Pair creation of bosons on a graph of six sites and seven bonds

The a are boson annihilation operators. Enclose the lowest eigenvalue E₀ of
  (a) H = 12a₁†a₁ + 12a₂†a₂ + 8a₃†a₃ + 8a₄†a₄ + 12a₅†a₅ + 12a₆†a₆ + (a₁a₂ + 2a₂a₃ + 2a₂a₄ + a₃a₄ + 2a₃a₅ + 2a₄a₅ + a₅a₆ + h.c.)
  (b) H = 5a₁†a₁ + 5a₂†a₂ + 5a₃†a₃ + 5a₄†a₄ + 5a₅†a₅ + 5a₆†a₆ + (a₁a₂ + a₂a₃ + a₂a₄ + a₃a₄ + a₃a₅ + a₄a₅ + a₅a₆ + h.c.)
  (c) H = 8a₁†a₁ + 9a₂†a₂ + 8a₃†a₃ + 9a₄†a₄ + 9a₅†a₅ + 8a₆†a₆ + (4a₁a₂ + 2a₂a₃ + 2a₂a₄ + 2a₃a₄ + 2a₃a₅ + 2a₄a₅ + 4a₅a₆ + h.c.)

Bounds are rounded outwards (lower ones down, upper ones up). Percentages come from the rounded numbers as printed.

(a) Write |A|² for A†A, and share each pair term between the squares of its two sites:
  |22a₁ + a₂†|² = 1 + 484a₁†a₁ + a₂†a₂ + (22a₁a₂ + h.c.)
  |a₁† + 22a₂ + 2a₃† + 2a₄†|² = 9 + a₁†a₁ + 484a₂†a₂ + 4a₃†a₃ + 4a₄†a₄ + (22a₁a₂ + 2a₃†a₁ + 2a₄†a₁ + 44a₂a₃ + 44a₂a₄ + 4a₄†a₃ + h.c.)
  |2a₂† + 14a₃ + a₄† + 2a₅†|² = 9 + 4a₂†a₂ + 196a₃†a₃ + a₄†a₄ + 4a₅†a₅ + (28a₂a₃ + 2a₄†a₂ + 4a₅†a₂ + 14a₃a₄ + 28a₃a₅ + 2a₅†a₄ + h.c.)
  |2a₂† + a₃† + 14a₄ + 2a₅†|² = 9 + 4a₂†a₂ + a₃†a₃ + 196a₄†a₄ + 4a₅†a₅ + (2a₃†a₂ + 28a₂a₄ + 4a₅†a₂ + 14a₃a₄ + 2a₅†a₃ + 28a₄a₅ + h.c.)
  |2a₃† + 2a₄† + 22a₅ + a₆†|² = 9 + 4a₃†a₃ + 4a₄†a₄ + 484a₅†a₅ + a₆†a₆ + (4a₄†a₃ + 44a₃a₅ + 2a₆†a₃ + 44a₄a₅ + 2a₆†a₄ + 22a₅a₆ + h.c.)
  |a₅† + 22a₆|² = 1 + a₅†a₅ + 484a₆†a₆ + (22a₅a₆ + h.c.)
Subtracting these from H with weights 1/44, 1/44, 1/28, 1/28, 1/44, 1/44 leaves R, where
  308R = −338 + 301a₁†a₁ + 213a₂†a₂ + 241a₃†a₃ + 241a₄†a₄ + 213a₅†a₅ + 301a₆†a₆ − (14a₃†a₁ + 14a₄†a₁ + 22a₃†a₂ + 22a₄†a₂ + 88a₅†a₂ + 56a₄†a₃ + 22a₅†a₃ + 14a₆†a₃ + 22a₅†a₄ + 14a₆†a₄ + h.c.).
Its quadratic part is diagonally dominant, hence nonnegative, so E₀ ≥ −169/154 ≥ −1.0975.

For an upper bound, take (16 − a₁†a₂† − 2a₂†a₃† − 2a₂†a₄† − a₃†a₄† − 2a₃†a₅† − 2a₄†a₅† − a₅†a₆†)|0⟩. With amplitudes v₀ and vᵢⱼ, pair couplings g and frequencies ω, the energy is 2v₀Σ gᵢⱼvᵢⱼ + Σ (ωᵢ + ωⱼ)vᵢⱼ² over the squared norm. So ⟨H⟩ = [32·(−19) + 24 + 20·4 + 20·4 + 16 + 20·4 + 20·4 + 24]/275 = −224/275 ≤ −0.8145.

Hence −1.0975 ≤ E₀ ≤ −0.8145, a gap of 35% of the trial energy's depth below the vacuum (at 0). Numerically (uncertified) E₀ ≈ −0.9916, so the upper bound has 63% of the slack.

(b) Take
  |8a₁ + a₂†|² = 1 + 64a₁†a₁ + a₂†a₂ + (8a₁a₂ + h.c.)
  |a₁† + 8a₂ + a₃† + a₄†|² = 3 + a₁†a₁ + 64a₂†a₂ + a₃†a₃ + a₄†a₄ + (8a₁a₂ + a₃†a₁ + a₄†a₁ + 8a₂a₃ + 8a₂a₄ + a₄†a₃ + h.c.)
  |a₂† + 8a₃ + a₄† + a₅†|² = 3 + a₂†a₂ + 64a₃†a₃ + a₄†a₄ + a₅†a₅ + (8a₂a₃ + a₄†a₂ + a₅†a₂ + 8a₃a₄ + 8a₃a₅ + a₅†a₄ + h.c.)
  |a₂† + a₃† + 8a₄ + a₅†|² = 3 + a₂†a₂ + a₃†a₃ + 64a₄†a₄ + a₅†a₅ + (a₃†a₂ + 8a₂a₄ + a₅†a₂ + 8a₃a₄ + a₅†a₃ + 8a₄a₅ + h.c.)
  |a₃† + a₄† + 8a₅ + a₆†|² = 3 + a₃†a₃ + a₄†a₄ + 64a₅†a₅ + a₆†a₆ + (a₄†a₃ + 8a₃a₅ + a₆†a₃ + 8a₄a₅ + a₆†a₄ + 8a₅a₆ + h.c.)
  |a₅† + 8a₆|² = 1 + a₅†a₅ + 64a₆†a₆ + (8a₅a₆ + h.c.)
Subtracting these from H with weights 1/16, 1/16, 1/16, 1/16, 1/16, 1/16 leaves R, where
  16R = −14 + 15a₁†a₁ + 13a₂†a₂ + 13a₃†a₃ + 13a₄†a₄ + 13a₅†a₅ + 15a₆†a₆ − (a₃†a₁ + a₄†a₁ + a₃†a₂ + a₄†a₂ + 2a₅†a₂ + 2a₄†a₃ + a₅†a₃ + a₆†a₃ + a₅†a₄ + a₆†a₄ + h.c.).
Its quadratic part is diagonally dominant, hence nonnegative, so E₀ ≥ −7/8 = −0.875.

For an upper bound, take (10 − a₁†a₂† − a₂†a₃† − a₂†a₄† − a₃†a₄† − a₃†a₅† − a₄†a₅† − a₅†a₆†)|0⟩. So ⟨H⟩ = [20·(−7) + 10 + 10 + 10 + 10 + 10 + 10 + 10]/107 = −70/107 ≤ −0.6542.

Hence −0.875 ≤ E₀ ≤ −0.6542, a gap of 34% of the trial energy's depth below the vacuum (at 0). Numerically E₀ ≈ −0.7404, so the lower bound has 61% of the slack.

(c) Take
  |7a₁ + 2a₂†|² = 4 + 49a₁†a₁ + 4a₂†a₂ + (14a₁a₂ + h.c.)
  |2a₁† + 7a₂ + a₃† + a₄†|² = 6 + 4a₁†a₁ + 49a₂†a₂ + a₃†a₃ + a₄†a₄ + (14a₁a₂ + 2a₃†a₁ + 2a₄†a₁ + 7a₂a₃ + 7a₂a₄ + a₄†a₃ + h.c.)
  |a₂† + 6a₃ + a₄† + a₅†|² = 3 + a₂†a₂ + 36a₃†a₃ + a₄†a₄ + a₅†a₅ + (6a₂a₃ + a₄†a₂ + a₅†a₂ + 6a₃a₄ + 6a₃a₅ + a₅†a₄ + h.c.)
  |a₂† + a₃† + 7a₄ + a₅†|² = 3 + a₂†a₂ + a₃†a₃ + 49a₄†a₄ + a₅†a₅ + (a₃†a₂ + 7a₂a₄ + a₅†a₂ + 7a₃a₄ + a₅†a₃ + 7a₄a₅ + h.c.)
  |a₃† + a₄† + 7a₅ + 2a₆†|² = 6 + a₃†a₃ + a₄†a₄ + 49a₅†a₅ + 4a₆†a₆ + (a₄†a₃ + 7a₃a₅ + 2a₆†a₃ + 7a₄a₅ + 2a₆†a₄ + 14a₅a₆ + h.c.)
  |2a₅† + 7a₆|² = 4 + 4a₅†a₅ + 49a₆†a₆ + (14a₅a₆ + h.c.)
Subtracting these from H with weights 1/7, 1/7, 1/6, 1/7, 1/7, 1/7 leaves R, where
  42R = −159 + 18a₁†a₁ + 47a₂†a₂ + 66a₃†a₃ + 65a₄†a₄ + 47a₅†a₅ + 18a₆†a₆ − (12a₃†a₁ + 12a₄†a₁ + 6a₃†a₂ + 7a₄†a₂ + 13a₅†a₂ + 12a₄†a₃ + 6a₅†a₃ + 12a₆†a₃ + 7a₅†a₄ + 12a₆†a₄ + h.c.).
The quadratic part of 42R is 2|3a₁ − 2a₃ − 2a₄|² + 2|−2a₃ − 2a₄ + 3a₆|² + |−a₂ − 4a₃ + 7a₄ − a₅|² + (2/17)|−5a₂ + 17a₃ − 5a₅|² + (12/1037)|61a₂ − 24a₅|² + (2220/61)|a₅|², so E₀ ≥ −53/14 ≥ −3.7858.

For an upper bound, take (10 − 2a₁†a₂† − a₂†a₃† − a₂†a₄† − a₃†a₄† − a₃†a₅† − a₄†a₅† − 2a₅†a₆†)|0⟩. So ⟨H⟩ = [20·(−26) + 17·4 + 17 + 18 + 17 + 17 + 18 + 17·4]/113 = −297/113 ≤ −2.6283.

Hence −3.7858 ≤ E₀ ≤ −2.6283, a gap of 44% of the trial energy's depth below the vacuum (at 0). Numerically E₀ ≈ −3.4003, so the upper bound has 67% of the slack.